Limits on short-range order in an alloy on the maple-leaf lattice

The infinite maple-leaf lattice consists of the integer points (x, y) with x + 3y not divisible by 7, with metric R² = x² + xy + y². A fraction θ of the sites hold solute atoms (n = 1), and the rest host atoms (n = 0). Each symmetry class of pairs has a mean P = ⟨nᵢnⱼ⟩ and a Warren–Cowley parameter α = (P − θ²)/(θ − θ²).

class | R² | example | pairs per site
1 | 1 | (1,0) to (2,0) | 1
1′ | 1 | (1,0) to (0,1) | 1
1″ | 1 | (0,1) to (1,1) | 1/2
3′ | 4 | (0,1) to (2,1) | 1

Bound α₃′ from both sides, over all arrangements with (θ, α₁, α₁′, α₁″) = (1/2, 0.75, 0.3, 0.05), (1/4, −0.15, −0.3, 0.8), (1/3, 0.2, −0.05, −0.35), (1/2, 0, −0.6, −0.25) or (1/4, −0.15, 0.8, 0.05).

An inequality that holds in every state of a small cluster can be averaged over all the cluster's symmetry images. That makes it a linear constraint on the moments (θ, P₁, P₁′, P₁″, P₃′) in any configuration, periodic or not. Below, a, b, c, … are the values on a cluster's sites, in order, and brackets give the classes of their pairs. Coexisting domains of periodic structures attain any weighted mean of their moments.

For (1/2, 0.75, 0.3, 0.05), P = (1 + α)/4.
On the equilateral triangle a (1,0), b (2,0), c (1,1) [all pairs in class 1], the integer N = a+b+c has ⟨N⟩ = 3θ and ⟨N²⟩ = 3θ + 6P₁, so (N−1)(N−2) ≥ 0 gives L₁ = 1 − 3θ + 3P₁ ≥ 0.
P₁ = (3θ + L₁ − 1)/3 ≥ 1/6, so α₁ ≥ −1/3. Let I be solute atoms only where 2x − y ≡ 2, 4, 6 mod 7 (6-site cell), with moments (1/2, 1/6, 1/3, 0, 1/6). Pure I attains it.
On (1,0), (2,0) [in class 1], L₂ = ⟨b(1−a)⟩ = θ − P₁ ≥ 0.
P₁ = θ − L₂ ≤ 1/2, so α₁ ≤ 1. Let II be the pure host, with moments (0, 0, 0, 0, 0). Let III be the pure solute, with moments (1, 1, 1, 1, 1). The mixture (1/2) II + (1/2) III attains it.

Now fix α₁ = 0.75, so that P₁ = 7/16.
Trivially P₁′ ≥ 0, so α₁′ ≥ −1. Let IV be solute atoms only where 2x − y ≡ 1, 2, 5, 6, 10, 11 mod 14 (12-site cell), with moments (1/2, 1/6, 0, 1/3, 1/6). Let V be solute atoms only where 2x − y ≡ 1, 2, 4 mod 7 (6-site cell), with moments (1/2, 1/2, 0, 0, 1/2). The mixture (3/16) IV + (13/16) V attains it.
On (1,0), (0,1) [in class 1′], L₃ = ⟨a(1−b)⟩ = θ − P₁′ ≥ 0.
P₁′ = θ − L₃ ≤ 1/2, so α₁′ ≤ 1. Let VI be solute atoms only where x − 4y ≡ 1, 4, 5, 16, 17, 20 mod 21 (18-site cell), with moments (1/3, 0, 1/3, 0, 0). The mixture (3/8) II + (3/16) VI + (7/16) III attains it.

Now fix α₁′ = 0.3, so that P₁ = 7/16 and P₁′ = 13/40.
On the equilateral triangle a (1,0), b (0,1), c (1,1) [ac in class 1; ab in 1′; bc in 1″], (b+c−a)(b+c−a−1) ≥ 0 gives L₄ = θ − P₁ − P₁′ + P₁″ ≥ 0.
P₁″ = P₁ + P₁′ + L₄ − θ ≥ 21/80, so α₁″ ≥ 1/20. Let VII be solute atoms only where 2x − y ≡ 1, 2, 3, 12, 15, 18, 19, 20, 23, 33 mod 35 (30-site cell), with moments (1/3, 1/10, 7/30, 0, 0). The mixture (97/560) II + (15/56) VII + (83/280) V + (21/80) III attains it.
On the sites of L₄, (a+b−c)(a+b−c−1) ≥ 0 gives L₅ = θ − P₁ + P₁′ − P₁″ ≥ 0.
P₁″ = θ − P₁ + P₁′ − L₅ ≤ 31/80, so α₁″ ≤ 11/20. Let VIII be solute atoms only where 2x − y ≡ 1, 6 mod 7 (6-site cell), with moments (1/3, 0, 0, 1/3, 0). The mixture (21/80) II + (3/16) VIII + (9/40) V + (13/40) III attains it.

Now fix α₁″ = 0.05, so that P₁ = 7/16, P₁′ = 13/40 and P₁″ = 21/80.
On (2,−1), (0,1), (2,1) [all pairs in class 3′], (a+b+c−1)(a+b+c−2) ≥ 0 gives L₆ = 1 − 3θ + 3P₃′ ≥ 0.
P₃′ = (3θ + L₆ − 1)/3 ≥ 1/6, so α₃′ ≥ −1/3. Let IX be solute atoms only where 2x − y ≡ 1, 2, 3, 11, 12, 13 mod 14 (12-site cell), with moments (1/2, 1/6, 1/2, 1/6, 1/6). Let X be solute atoms only where 2x − y ≡ 1, 2, 4, 10, 12, 13 mod 14 (12-site cell), with moments (1/2, 1/2, 1/6, 1/6, 1/6). Let XI be solute atoms only where 2x − y ≡ 1, 2, 3, 4, 5, 6 mod 14 (12-site cell), with moments (1/2, 1/2, 1/3, 1/3, 1/6). The mixture (3/16) IX + (19/80) X + (23/40) XI attains it.
On (0,1), (1,1), (2,1) [bc in 1′; ab in 1″; ac in 3′], (a+b−c)(a+b−c−1) ≥ 0 gives L₇ = θ − P₁′ + P₁″ − P₃′ ≥ 0.
P₃′ = θ − P₁′ + P₁″ − L₇ ≤ 7/16, so α₃′ ≤ 3/4. The mixture (1/5) II + (3/16) VI + (7/20) V + (21/80) III attains it. These bounds on α₃′ span 54% of a lone pair's range, −1 to 1.

For (1/4, −0.15, −0.3, 0.8), P = (1 + 3α)/16, so P₁ = 11/320, P₁′ = 1/160 and P₁″ = 17/80.
Trivially P₃′ ≥ 0, so α₃′ ≥ −1/3. Let XII be solute atoms only at (0,−1), (5,0), (0,1), (0,2), (2,2), (3,2), with periods (6,−2), (2,4) (24-site cell), with moments (1/4, 1/4, 0, 0, 0). Let XIII be solute atoms only where x − y ≡ 0 mod 3 (18-site cell), with moments (1/3, 0, 0, 0, 0). Let XIV be solute atoms only where x − 4y ≡ 1, 2, 12, 13, 17, 18 mod 21 (18-site cell), with moments (1/3, 1/3, 1/9, 1/9, 0). The mixture (15/64) II + (1/16) XII + (9/320) XIII + (99/160) VIII + (9/160) XIV attains it.
On the sites of L₇, (b+c−a)(b+c−a−1) ≥ 0 gives L₈ = θ + P₁′ − P₁″ − P₃′ ≥ 0.
P₃′ = θ + P₁′ − P₁″ − L₈ ≤ 7/160, so α₃′ ≤ −1/10. Let XV be solute atoms only where y ≡ 0 mod 2 (12-site cell), with moments (1/2, 1/6, 1/6, 1/6, 1/2). The mixture (189/640) II + (99/160) VIII + (9/320) XV + (9/160) V + (1/640) III attains it. These bounds on α₃′ span 18% of a lone pair's range, −1/3 to 1. They rule out α₃′ = 0.

For (1/3, 0.2, −0.05, −0.35), P = (1 + 2α)/9, so P₁ = 7/45, P₁′ = 1/10 and P₁″ = 1/30.
Trivially P₃′ ≥ 0, so α₃′ ≥ −1/2. Let XVI be solute atoms only where 2x − y ≡ 1, 4, 5, 6 mod 14 (12-site cell), with moments (1/3, 1/6, 1/6, 0, 0). The mixture (1/3) XIII + (1/12) VII + (17/60) XVI + (3/10) XIV attains it.
P₃′ = θ − P₁′ + P₁″ − L₇ ≤ 4/15, so α₃′ ≤ 7/10. Let XVII be solute atoms only at (0,−1), (2,−1), (0,1), (2,1), (0,3), (0,5), with periods (6,−2), (2,4) (24-site cell), with moments (1/4, 0, 0, 0, 1/4). The mixture (8/45) II + (8/45) XVII + (1/5) VI + (1/5) XV + (11/45) V attains it. These bounds on α₃′ span 80% of a lone pair's range, −1/2 to 1.

For (1/2, 0, −0.6, −0.25), P = (1 + α)/4, so P₁ = 1/4, P₁′ = 1/10 and P₁″ = 3/16.
On the sites of L₇, (a+b+c−1)(a+b+c−2) ≥ 0 gives L₉ = 1 − 3θ + P₁′ + P₁″ + P₃′ ≥ 0.
P₃′ = 3θ + L₉ − 1 − P₁′ − P₁″ ≥ 17/80, so α₃′ ≥ −3/20. The mixture (81/160) IV + (39/160) I + (11/80) V + (9/80) X attains it.
P₃′ = θ + P₁′ − P₁″ − L₈ ≤ 33/80, so α₃′ ≤ 13/20. The mixture (9/160) VIII + (33/160) IV + (39/80) XV + (37/160) V + (3/160) III attains it. These bounds on α₃′ span 40% of a lone pair's range, −1 to 1.

For (1/4, −0.15, 0.8, 0.05), P = (1 + 3α)/16, so P₁ = 11/320, P₁′ = 17/80 and P₁″ = 23/320.
On the sites of L₇, (a−b+c)(a−b+c−1) ≥ 0 gives L₁₀ = θ − P₁′ − P₁″ + P₃′ ≥ 0.
P₃′ = P₁′ + P₁″ + L₁₀ − θ ≥ 11/320, so α₃′ ≥ −3/20. The mixture (113/320) II + (9/80) VIII + (21/64) VI + (33/160) IX attains it.
On a (1,0), b (2,0), c (0,1), d (1,1), e (2,1), add these lines, whose means follow the arrows:
  c + e → 2θ
  ab + ad + bd → 3P₁
  −(ac + de) → −2P₁′
  −be → −P₁″
  −ce → −P₃′
Over 2⁵ states the least sum is 0, so L₁₁ = 2θ + 3P₁ − 2P₁′ − P₁″ − P₃′ ≥ 0.
P₃′ = 2θ + 3P₁ − 2P₁′ − P₁″ − L₁₁ ≤ 17/160, so α₃′ ≤ 7/30. Let XVIII be solute atoms only where 2x − y ≡ 1, 6, 9, 12 mod 14 (12-site cell), with moments (1/3, 0, 1/6, 1/6, 1/6). Let XIX be solute atoms only where 2x − y ≡ 1, 6, 9, 10, 11, 12 mod 14 (12-site cell), with moments (1/2, 1/6, 1/3, 1/3, 1/2). The mixture (113/320) II + (3/160) XVIII + (27/64) VI + (33/160) XIX attains it. These bounds on α₃′ span 29% of a lone pair's range, −1/3 to 1.

The searches whose results were kept took 0.04 s, with candidate clusters and inequalities already listed.